Weighted clusters for the spin-1/2 Heisenberg model on the square-kagome lattice with the diagonals of its squares, J = (1, 1, 1)

Spins 1/2 sit on the infinite square-kagome lattice with the diagonals of its squares. Its 2D cell has six sites (A1 to A4, B1, B2), and B2(−1,0) is B2 shifted by (−1,0) cells. Each cell's 14 bonds form three symmetry classes:
class 1, J₁ = 1: A1–B1, A1–B2(−1,0), A2–B1(0,−1), A2–B2, A3–B1(0,−1), A3–B2(−1,0), A4–B1, A4–B2 (making a connected net)
class 2, J₂ = 1: A1–A3, A1–A4, A2–A3, A2–A4 (making squares)
class 3, J₃ = 1: A1–A2, A3–A4 (diagonals, making dimers)
H = Σ J Sᵢ·Sⱼ counts each bond once, with ħ = 1. Bound the ground-state energy per site, e.

Bounds are rounded outwards (lower ones down, upper ones up), and a tiny safety margin can shift even round values. Gaps and percentages come from the printed numbers.

Let c₁, c₂, c₃ be the means of ⟨S·S⟩ over each class. Then e = (4/3)c₁ + (2/3)c₂ + (1/3)c₃. Adding angular momenta shows 2c₁ + c₃ ≥ −5/4 on a three-arm star (A1, A2, B1, B2(−1,0)), 2c₁ + c₂ ≥ −3/4 on a triangle (A1, A4, B1) and 2c₂ + c₃ ≥ −3/4 on a triangle (A1, A2, A4). Multiplying by 2/9, 4/9 and 1/9 and summing gives e ≥ −0.6945.

Any state bounds e from above. These repeat a unit along the given cell vectors, perhaps with commuting or disjoint gates on top, so that interval arithmetic can evaluate them on the infinite lattice.
optimized unit | repeated by | e ≤
twelve unentangled spins | (1,1) (1,−1) | −0.3190
twelve spins with 28 commuting gates exp(−iθSᶻSᶻ), one a bond, in local axes | (1,1) (1,−1) | −0.4564
two 12-site clusters | (2,−2) (1,1) | −0.4768
one 12-site cluster joined by two 4-site gates | (1,1) (1,−1) | −0.4944

For Anderson's cluster bound, spread one cell's total couplings, 8 for c₁, 4 for c₂ and 2 for c₃, over the matching terms in a cluster, to make an operator W. Averaged over its symmetry copies, ⟨W⟩ = 6e in the ground state, so e ≥ λ/6 for its lowest eigenvalue λ. The weights can be tuned, and other terms added with weights that cancel over equivalent places, since neither changes that average. These are six of 50 clusters tried with tuned weights, each the best trade-off of bound and simplicity in its size range, except III, picked as a weaker contrast:
I, A1 with its five neighbours: A1, A2, A3, A4, B1, B2(−1,0)
II, a class-1 bond with its six neighbours: A1, B1, A4, A3, A2, B2(−1,0), A3(0,1), A2(0,1)
III, a tetrahedron with its four neighbours: A1, A2, A3, A4, B1, B2, B1(0,−1), B2(−1,0)
IV, a class-1 bond with its six neighbours and three further sites: A1, B1, A4, A3, A2, B2(−1,0), A3(0,1), A2(0,1), B2, A1(0,1), B1(0,−1)
V, B1 with its four neighbours and eight further sites: B1, A1, A4, A2(0,1), A3(0,1), A2, A3, A1(0,1), A4(0,1), B2, B2(−1,0), B2(0,1), B2(−1,1)
VI, a tetrahedron with its four neighbours and eight further sites: A1, A2, A3, A4, B1, B2, B1(0,−1), B2(−1,0), A1(1,0), A1(0,−1), A2(−1,0), A2(0,1), A3(1,0), A3(0,1), A4(−1,0), A4(0,−1)

The table has certified lower bounds on e, with the number of free weights in brackets. The gap is from a row's best bound to the best trial state's energy, relative to that energy's magnitude, 0.4944.
cluster | sites | bonds by class | equal weights | tuned weights | added pair terms | added four-site terms | gap | seconds
I | 6 | 4+4+2 | −0.7501 | −0.5889 (3) | −0.5840 (4) | −0.5834 (10) | 18% | 0.1
II | 8 | 6+5+2 | −0.6320 | −0.5681 (10) | −0.5644 (17) | −0.5570 (88) | 13% | 0.5
III | 8 | 8+4+2 | −0.5834 | none free | none free | none free | 18% | <0.1
IV | 11 | 10+6+3 | −0.6216 | −0.5524 (16) | −0.5446 (37) | not run | 10% | 0.8
V | 13 | 12+8+4 | −0.6330 | −0.5501 (4) | −0.5441 (6) | not run | 10% | 1
VI | 16 | 16+8+2 | −0.6179 | −0.5405 (2) | none free | not run | 9.3% | 15
On VI, tuned weights close 63% of the gap from −0.6179 and added pair terms none.

Number the sites of VI from 1 to 16. Each row's terms share its weight evenly.
for | terms | equal weight | mean in a ground state of that W | tuned weight
c₁ | 1–5, 1–8, 2–6, 2–7, 3–7, 3–8, 4–5, 4–6 | 4 | −0.286 | 6.1
c₁ | 5–12, 5–14, 6–9, 6–13, 7–10, 7–16, 8–11, 8–15 | 4 | 0.000 | 1.9
c₂ | 1–3, 1–4, 2–3, 2–4 | 2 | −0.008 | 3.6
c₂ | 9–13, 10–16, 11–15, 12–14 | 2 | −0.750 | 0.4
c₃ | 1–2, 3–4 | 2 | −0.523 | 2
Equal weights let c₂ be −0.750 on 9–13 but −0.008 on the equivalent 1–3. Tuning gives these two terms the weights 0.10 and 0.90, and both means become −0.020 in a mixture of the tuned W's lowest states. For total Sᶻ = 0, 1, 2, 3, 4, W's lowest levels are −3.2435, −3.2206, −3.1965, −3.0875, −2.8845, and no other sector goes below the least of them. With these rounded weights, interval Cholesky factorization proves W ≥ −3.2435, so e ≥ −0.5406. The table's −0.5405 comes from a separate certificate, with the weights tuned to seven decimals.

The best lower bound is the table's entry for VI with tuned weights, whose certificate isn't printed. So −0.5405 ≤ e ≤ −0.4944, which is 0.1754 to 0.2215 below the unentangled state's −0.3190. Diagonalizing 12 sites with periods (1,1) (1,−1) gives an uncertified −0.5408, which the lower bound rules out for the infinite lattice.
uncertified mean | optimum of cluster VI | best trial state | difference × coefficient in e
c₁ | −0.2817 | −0.2489 | 0.0437
c₂ | −0.0201 | −0.0624 | −0.0282
c₃ | −0.4545 | −0.3627 | 0.0306
The last column adds up to 0.0461, which is cluster VI's gap.

Retuning cluster V, without added terms, at other values of J₃ gives these bounds, beside its uncertified means:
J₃ | e ≥ | c₁ | c₂ | c₃
0.25 | −0.4663 | −0.25 | −0.18 | −0.09
0.5 | −0.4823 | −0.29 | −0.06 | −0.32
0.75 | −0.5138 | −0.29 | −0.03 | −0.41
1.25 | −0.5895 | −0.28 | −0.01 | −0.49
1.5 | −0.6312 | −0.28 | −0.01 | −0.51
2 | −0.7205 | −0.26 | −0.01 | −0.56
Used as a trial state at another J₃, the original ground state has energy e + ((1/3)c₃)(J₃ − 1), which can't be below that row's bound. Since e ≤ −0.4944, J₃ = 2 gives c₃ ≥ (−0.7205 + 0.4944)/(1/3) ≥ −0.679 and J₃ = 0.25 gives c₃ ≤ (−0.4663 + 0.4944)/(−0.25) ≤ −0.112.